Delsarte–Yudin bounds for 137 particles on the sphere S⁴ with the long-range repulsion −r

N = 137 classical particles lie on the unit sphere in ℝ⁵, and r is the chord between two. The energy E sums −r over all 9316 pairs, and E₀ is its minimum.

Bounds are rounded outwards (lower ones down, upper ones up). Gaps come from the printed bounds.

With t = x·y = 1 − r²/2, a pair has f(t) = −(2 − 2t)^(1/2). The zonal polynomials of S⁴ are P₁ = t, P₂ = (5t² − 1)/4, P₃ = (7t³ − 3t)/4, P₄ = (21t⁴ − 14t² + 1)/8, P₅ = (33t⁵ − 30t³ + 5t)/8, P₆ = (429t⁶ − 495t⁴ + 135t² − 5)/64, … By the addition theorem, each structure factor S_k = 1 + (2/137) Σ_pairs P_k(t) is a sum of squares. For h = Σ c_k P_k,
E = 9384.5 c₀ − 68.5 h(1) + Σ_pairs (f − h) + 68.5 Σ_(k≥1) c_k S_k,
so E₀ ≥ 9384.5 c₀ − 68.5 h(1) if h ≤ f and c₁, c₂, … ≥ 0.

Where should h touch f? The uniform moments are ⟨t^j⟩ = 0, 1/5, 0, 3/35, 0, 1/21, 0, 1/33, 0, … If S₁ to S_m vanished, a particle's 136 partners would have Σ t^j = 137⟨t^j⟩ − 1 = −1, 132/5, −1, 376/35, −1, 116/21, −1, 104/33, −1, … up to j = m. Rule m, the Gauss or Radau quadrature for these sums, puts w partners at each root t of a polynomial. As f's derivatives are nonnegative, its Hermite interpolant there is an h ≤ f. Each has c_k ≥ 0, and proves E₀ ≥ 68.5 Σ w f. The last column is the rule's own 1 + Σ w P_(m+1)(t), which no real configuration can make negative. All entries are calculated from the unrounded t and w.
m | polynomial | t (w) | f(t) | lower bound | S_(m+1)
1 | 136t + 1 | −0.007 (136) | −1.419 | −13224 | −33
2 | (t + 1)(675t − 127) | −1 (22.38), 0.188 (113.62) | −2.000, −1.274 | −12984 | −36
3 | 655t² + 20t − 127 | −0.456 (66.78), 0.425 (69.22) | −1.706, −1.072 | −12889.0 | −15
4 | (t + 1)(889t² − 214t − 127) | −1 (6.57), −0.276 (77.33), 0.517 (52.1) | −2.000, −1.598, −0.9828 | −12870.9 | −16
5 | 819t³ + 70t² − 331t − 10 | −0.665 (30.22), −0.030 (70.95), 0.610 (34.83) | −1.825, −1.435, −0.8832 | −12861.16 | −7.4
6 | (t + 1)(2247t³ − 469t² − 749t + 67) | −1 (2.51), −0.529 (41.77), 0.087 (63.99), 0.651 (27.73) | −2.000, −1.748, −1.352, −0.8359 | −12858.68 | −7.0
7 | 1827t⁴ + 420t³ − 1078t² − 140t + 67 | −0.782 (14), −0.335 (47.38), 0.205 (52.54), 0.683 (22.08) | −1.888, −1.634, −1.261, −0.7961 | −12857.506 | −2.5
8 | (t + 1)(2211t⁴ + 36t³ − 1206t² − 12t + 67) | −1 (0.96), −0.698 (19.88), −0.256 (47.06), 0.245 (47.59), 0.692 (20.51) | −2.000, −1.843, −1.585, −1.229, −0.7850 | −12857.306 | 0.34
At m = 9, 1056t⁵ + 1155t⁴ − 540t³ − 630t² + 20t + 35 has a root outside (−1, 1). Rule 8 has S₁₀ = 8.1, S₁₁ = −0.31, S₁₂ = −2.4, S₁₃ = 0.20, S₁₄ = 2.5.

For an explicit h of degree 5, round the nodes to −0.7, −0.7, 0, 0, 0.6, 0.6 (doubled where h is tangent). Calculated unrounded and shown to 6 decimals, f's divided differences are
order 0: −1.843909, −1.843909, −1.414214, −1.414214, −0.894427, −0.894427
order 1: 0.542326, 0.61385, 0.707107, 0.866311, 1.118034
order 2: 0.102178, 0.133223, 0.26534, 0.419539
order 3: 0.044351, 0.101628, 0.256999
order 4: 0.044059, 0.119516
order 5: 0.058044
h = −1.843909 + 0.542326(t + 0.7) + 0.102178(t + 0.7)² + 0.044351(t + 0.7)²t + 0.044059(t + 0.7)²t² + 0.058044(t + 0.7)²t²(t − 0.6)
= −1.414214 + 0.707107t + 0.168793t² + 0.085719t³ + 0.090494t⁴ + 0.058044t⁵
= −1.372698 + 0.757663 P₁ + 0.183298 P₂ + 0.079135 P₃ + 0.034474 P₄ + 0.014071 P₅.
Here f − h = (t + 0.7)²t²(t − 0.6)² f⁽⁶⁾(ξ)/720 ≥ 0, h(1) = −0.304057 and E₀ ≥ −12861.3.

Rule 8 violates S₁₁ ≥ 0. Linear programs go further, with h ≤ f proved in interval arithmetic.
degree | k > 8 held at S_k ≈ 0 | nearest shells t (w) with w ≥ 0.01, uncertified | lower bound | next S_k ≤ −0.002 (k ≤ 26) | seconds
11 | 11 | −0.254 (46.98), 0.246 (47.5), 0.692 (20.5) | −12857.305 | S₁₂ = −2.7 | 0.06
12 | 11, 12 | −0.137 (28.87), 0.265 (43.74), 0.694 (20.06) | −12857.275 | S₁₃ = −1.3 | 0.06
13 | 11, 12, 13 | −0.055 (23.44), 0.278 (40.54), 0.695 (19.82) | −12857.261 | S₁₄ = −0.83 | 0.07
14 | 11, 12, 13, 14 | −0.009 (21.91), 0.286 (38.37), 0.696 (19.71) | −12857.256 | S₂₁ = −0.21 | 0.08
26 | 11, 12, 13, 14, 21 | −0.004 (21.56), 0.286 (38.2), 0.696 (19.7) | −12857.255 | – | 0.1

The best of 267 numerical descents has, numerically, 137 inequivalent sites, with t from −0.985 to 0.782. Its verified energy gives −12857.255 ≤ E₀ ≤ −12857.076. Random positions average −12776.23, so the correlation energy (the amount that the upper bound saves) is 80.85. Relative to the correlation energy, the gap is 454% at degree 1, 157% at 2, 39% at 3, 17% at 4, 5.1% at 5, 2.0% at 6, 0.53% at 7, 0.28% at 8, 0.28% at 11, 0.25% at 12, 0.23% at 13, 0.22% at 14 and 0.22% at 26.

Of the remaining gap of 0.179, Σ (f − h) supplies 53.4% (all shares are uncertified, and from unrounded values). Here the trial's pairs are assigned to the relaxed optimum's nearest shell in t:
r | partners, relaxed | partners, trial | share of gap
0.780 | 19.7 | 20.38 | 43.4%
1.195 | 38.2 | 36.37 | 8.6%
1.417 | 21.6 | 24.66 | 0.6%
1.618 | 33.7 | 19.34 | 0.1%
1.672 | 4.23 | 18.88 | 0.1%
1.841 | 15.3 | 9.91 | 0.1%
1.913 | 2.69 | 6.12 | 0.3%
2.000 | 0.64 | 0.35 | 0.2%
The S_k supply 46.6%, with 8.4% from those that the next table leaves out. Forbidding P_k at degree 26 adds the last column to the relative gap. A 0 means zero within the solvers' tolerance.
k | c_k | relaxed S_k | trial S_k | share of gap | loss
1 | 0.760 | 0 | 5.0×10⁻¹¹ | under 0.1% | 4400%
2 | 0.190 | 0 | 1.5×10⁻⁶ | under 0.1% | 367%
6 | 0.0123 | 0 | 0.0070 | 3.3% | 4.3%
7 | 0.00493 | 0 | 0.039 | 7.4% | 1.4%
8 | 0.00124 | 0 | 0.20 | 9.4% | 0.12%
9 | 0 | 1.5 | 2.9 | 0% | 0
10 | 0 | 5.6 | 2.5 | 0% | 0
11 | 0.000300 | 0 | 0.85 | 9.8% | 0.015%
12 | 0.000432 | 0 | 0.50 | 8.3% | 0.060%

No slack term can exceed the gap, so a ground state has every r ≥ 0.06 (by interval bounds on the last f − h; the trial's least is 0.661) and S₁ ≤ 0.179/(68.5c₁) ≤ 0.0035, or |Σx| ≤ 0.70.